Casimir inequalities for a spin-(1, ½, ½) Heisenberg strip with three sites, one hexagon and one octagon per cell

Each cell n ∈ ℤ has spins aₙ, bₙ and cₙ of lengths 1, ½ and ½ (ħ = 1), and

H = Σₙ [aₙ·bₙ + cₙ·aₙ₊₂ + aₙ·aₙ₊₁ + bₙ·cₙ₊₁].

Bound the ground-state energy per cell, e, in exact rationals by adding angular momenta.

Bounds and percentage ranges are rounded outwards (lower ends down, upper ends up), but a fraction's decimal after ≈ is rounded to the nearest. The gap and percentages come from the printed bounds.

Averaged over n, let x = ⟨aₙ·bₙ + cₙ·aₙ₊₂⟩/2, y = ⟨aₙ·aₙ₊₁⟩ and z = ⟨bₙ·cₙ₊₁⟩, so that e = 2x + y + z. A block here is two groups of spins, with one coupling inside each and one between them. The pairs in a group of total length A add up to [A(A + 1) − Σs(s + 1)]/2, and groups of lengths A ≥ B have a scalar product in [−B(A + 1), AB]. A block's lowest level, averaged over its images under the lattice's symmetries, is a linear inequality on the means, and a linear program combines these.

Single bonds give x ≥ −1, y ≥ −2 and z ≥ −3/4, so e ≥ −2 − 2 − 3/4 = −19/4 = −4.75.

Blocks of three spins:
- b₁·(a₁ + c₂) ≥ −½×(3/2 + 1), so x + z ≥ −5/4 (the last optimum had −7/4).
- a₂·(a₁ + a₃) ≥ −1×(2 + 1), so y ≥ −3/2 (was −2).
Then e = x + (x + z) + y ≥ −1 − 5/4 − 3/2 = −15/4 = −3.75. An optimal point is x = −1, y = −3/2, z = −1/4.

Blocks of four spins:
- a₃·(c₁ + a₂ + b₃) ≥ −1×(2 + 1), so 2x + y ≥ −3 (was −7/2).
- a₂·(a₁ + b₂ + a₃) ≥ −1×(5/2 + 1), so x + 2y ≥ −7/2 (was −4).
Then e = (1/3)(2x + y) + (1/3)(x + 2y) + (x + z) ≥ −1 − 7/6 − 5/4 = −41/12 ≈ −3.4167. An optimal point is x = −5/6, y = −4/3, z = −5/12.

Blocks of five spins:
- a₃·(c₁ + a₂ + b₃ + a₄) ≥ −1×(3 + 1), so x + y ≥ −2 (was −13/6).
Then e = (x + y) + (x + z) ≥ −2 − 5/4 = −13/4 = −3.25. An optimal point is x = −1/2, y = −3/2, z = −3/4. Such blocks of six gain nothing in x, y and z alone.

All two-group blocks of up to six among nine consecutive spins (ordered a₁, b₁, c₁, a₂, …), with 17 unknowns, stay at −13/4.

From above, take products of blocks in which two groups at full length are coupled to their least total spin. The projection theorem gives the moments, and a bond between blocks has their product. Periods of 1, 2 and 3 cells were searched.
- Single spins, repeated every two cells: point a₁, b₂, c₂ up and b₁, c₁, a₂ down. Then x = −1/2, y = −1 and z = −1/4, so e ≤ −9/4 = −2.25.
- Pairs: nothing lower was found.
- Up to five spins, repeated every two cells: couple a₁ + c₂ (spin 3/2) with b₁ to total spin 1, pointing up, so that ⟨a₁·b₁⟩ = −5/6, ⟨b₁·c₂⟩ = −5/12, ⟨aᶻ₁⟩ = 5/6, ⟨cᶻ₂⟩ = 5/12 and ⟨bᶻ₁⟩ = −1/4; likewise a₂ + c₃ with b₂, pointing down. Then x = (−2×5/6 − 2×25/72)/4 = −85/144, y = −25/36 and z = −5/12, so e ≤ −55/24 ≈ −2.2917.

Numerically, locally translation-invariant density matrices on 9 spins certify e ≥ −3.058 (0.4 s for the best cluster tried), and a matrix-product state of bond dimension 32 certifies e ≤ −2.906 (3 s). The gap between the rational bounds −13/4 and −55/24 is 0.958, about 33% of |e| ≈ 2.906. By the numerical bounds, the rational lower bound's own error is 20 to 36% of that gap.

The matrix-product state has x = −0.662, y = −1.164 and z = −0.418 (uncertified). Its excess over −13/4, which includes its own error, is the sum of each inequality's slack times its multiplier:

inequality | slack | multiplier | product
x + y ≥ −2 | 0.174 | 1 | 0.174
x + z ≥ −5/4 | 0.170 | 1 | 0.170

These products, from the rounded means, add up to 0.344.

With coupling J on the z bonds, e = 2x + y + Jz. The inequalities above give:

J | optimal x, y, z | e ≥
0 to 1 | −1, −1, −1/4 | −3 − (1/4)J
1 to 4 | −1/2, −3/2, −3/4 | −5/2 − (3/4)J